Band bottom of a rectangular array of quantum dots with plane group p2mg

A particle in the infinite continuum has H = −∇²/(4π²) + V. The cell is spanned by perpendicular vectors of lengths 1 and 0.8. With centres in fractional coordinates, V = −15 in discs of radius 0.1 centred at (0, 1/4), (0, 3/4), (1/2, 1/4) and (1/2, 3/4); V = −8 in discs of radius 0.07 centred at (1/4, 0.6) and (3/4, 0.4); and V = 0 elsewhere. Bound its least energy E₀.

Bounds are rounded outwards (lower ones down, upper ones up), and each term in a sum's upper bound is rounded up. Percentage widths come from the printed numbers.

The discs fill f = 4×π×0.1²/0.8 ≈ 0.15708 and 2×π×0.07²/0.8 ≈ 0.038485 of the cell. So ⟨V⟩ ≈ −2.6641, its variance is σ² ≈ 30.7087, and −15 ≤ E₀ ≤ −2.66. Wave vectors are listed in the reciprocal basis, so exp(2πi G·r) is periodic for integers G = (h, j), and |G|² = h² + 1.5625j². The ground state is periodic, and every wave but the constant has kinetic energy t = |G|² ≥ 1. Temple's bound fails, since 1 − 15 doesn't exceed ⟨V⟩. Capping all those t at 1 lowers H to 1 + V minus the projector on the constant. So E is a lower bound if 1 + V − E is positive, with harmonic mean at least 1. At E = −14.17 that mean is 1/(0.15708/0.17 + 0.038485/7.17 + 0.804435/15.17) ≈ 1.018.

The Fourier coefficients are V(G) = Σ V f F S, where F = 2J₁(x)/x at x = 2π|G| × radius, and S is the mean of exp(−2πi G·r) over the centres. Let w sum |V(G)|² over a set of equivalent G, so that by Parseval the w total σ². Among the first shells, it vanishes for (1, 0) and (3, 0). Off the constant, H ≥ t − 15, so by the Schur complement any E below −14 with Σ w/(t − 15 − E) ≤ ⟨V⟩ − E is a lower bound. Try E = −14.01, with F and w calculated from unrounded values:

G | count | t | x | F | S | w | w/(t − 0.99) ≤
(0, 1) | 2 | 1.5625 | 0.79, 0.55 | 0.925, 0.963 | 0, −0.809 | 0.1150 | 0.201
(1, 1) | 4 | 2.5625 | 1.01, 0.70 | 0.879, 0.939 | 0, 0.588 | 0.1156 | 0.074
(2, 0) | 2 | 4 | 1.26, 0.88 | 0.815, 0.906 | 1, −1 | 5.3902 | 1.791
(2, 1) | 4 | 5.5625 | 1.48, 1.04 | 0.749, 0.871 | 0, 0.809 | 0.1884 | 0.042
(0, 2) | 2 | 6.25 | 1.57, 1.10 | 0.722, 0.856 | −1, 0.309 | 5.2424 | 0.997
(1, 2) | 4 | 7.25 | 1.69, 1.18 | 0.682, 0.835 | 0, −0.951 | 0.2389 | 0.039

The remaining 19.418, or 63% of σ², has t ≥ 10.25 and adds at most 2.097. The total, 5.241, is under ⟨V⟩ − E ≥ 11.345, so E₀ ≥ −14.01, which beats −14.17.

Now keep all waves below t = Λ, and write [g] for a function's matrix in them. Schur's bound subtracts ([V²] − [V]²)/(Λ − 15 − E) from [V]. Capping the kinetic energy at Λ replaces [V] by [1/(Λ + V − E)]⁻¹ − Λ + E, since a positive g is at least [1/g]⁻¹. Either way, E is a lower bound if t plus that matrix has no eigenvalue below E.

waves | Λ | Ritz (upper) | Schur | capped | width/(⟨V⟩ − E₀) | time
1 | 1 | −2.66 | −16.26 | −14.17 | 211% | 9 ms
9 | 4 | −4.78 | −16.01 | −11.99 | 132% | 8 ms
23 | 10.25 | −6.71 | −12.55 | −9.59 | 53% | 9 ms
71 | 29 | −7.92 | −8.65 | −8.42 | 9.1% | 19 ms
199 | 80.6 | −8.098 | −8.211 | −8.197 | 1.8% | 91 ms
603 | 239 | −8.129 | −8.148 | −8.147 | 0.33% | 1.2 s

So −8.147 ≤ E₀ ≤ −8.129. The table's percentages take ⟨V⟩ − E₀ as 5.4649. From 71 waves on, the width falls about as Λ^−1.6. The Ritz state has kinetic energy 4.2, and 82% and 0.10% of its weight in the two sets of discs, which fill 16% and 3.8%.

Second-order perturbation theory has Σw/t ≈ 0.0736 + 0.0451 + 1.3476 + 0.0339 + 0.8388 + 0.0330, plus at most 1.895. Its energy, in [−6.94, −5.03], is provably too high.

At other strengths:

V scaled by | ⟨V⟩ | capped, one wave | E₀ from 199 waves
−1 | 2.66 | 0.18 | [1.072, 1.088]
0.25 | −0.67 | −2.96 | [−0.954, −0.948]
1 | −2.66 | −14.17 | [−8.197, −8.098]
4 | −10.66 | −59.16 | [−50.39, −49.76]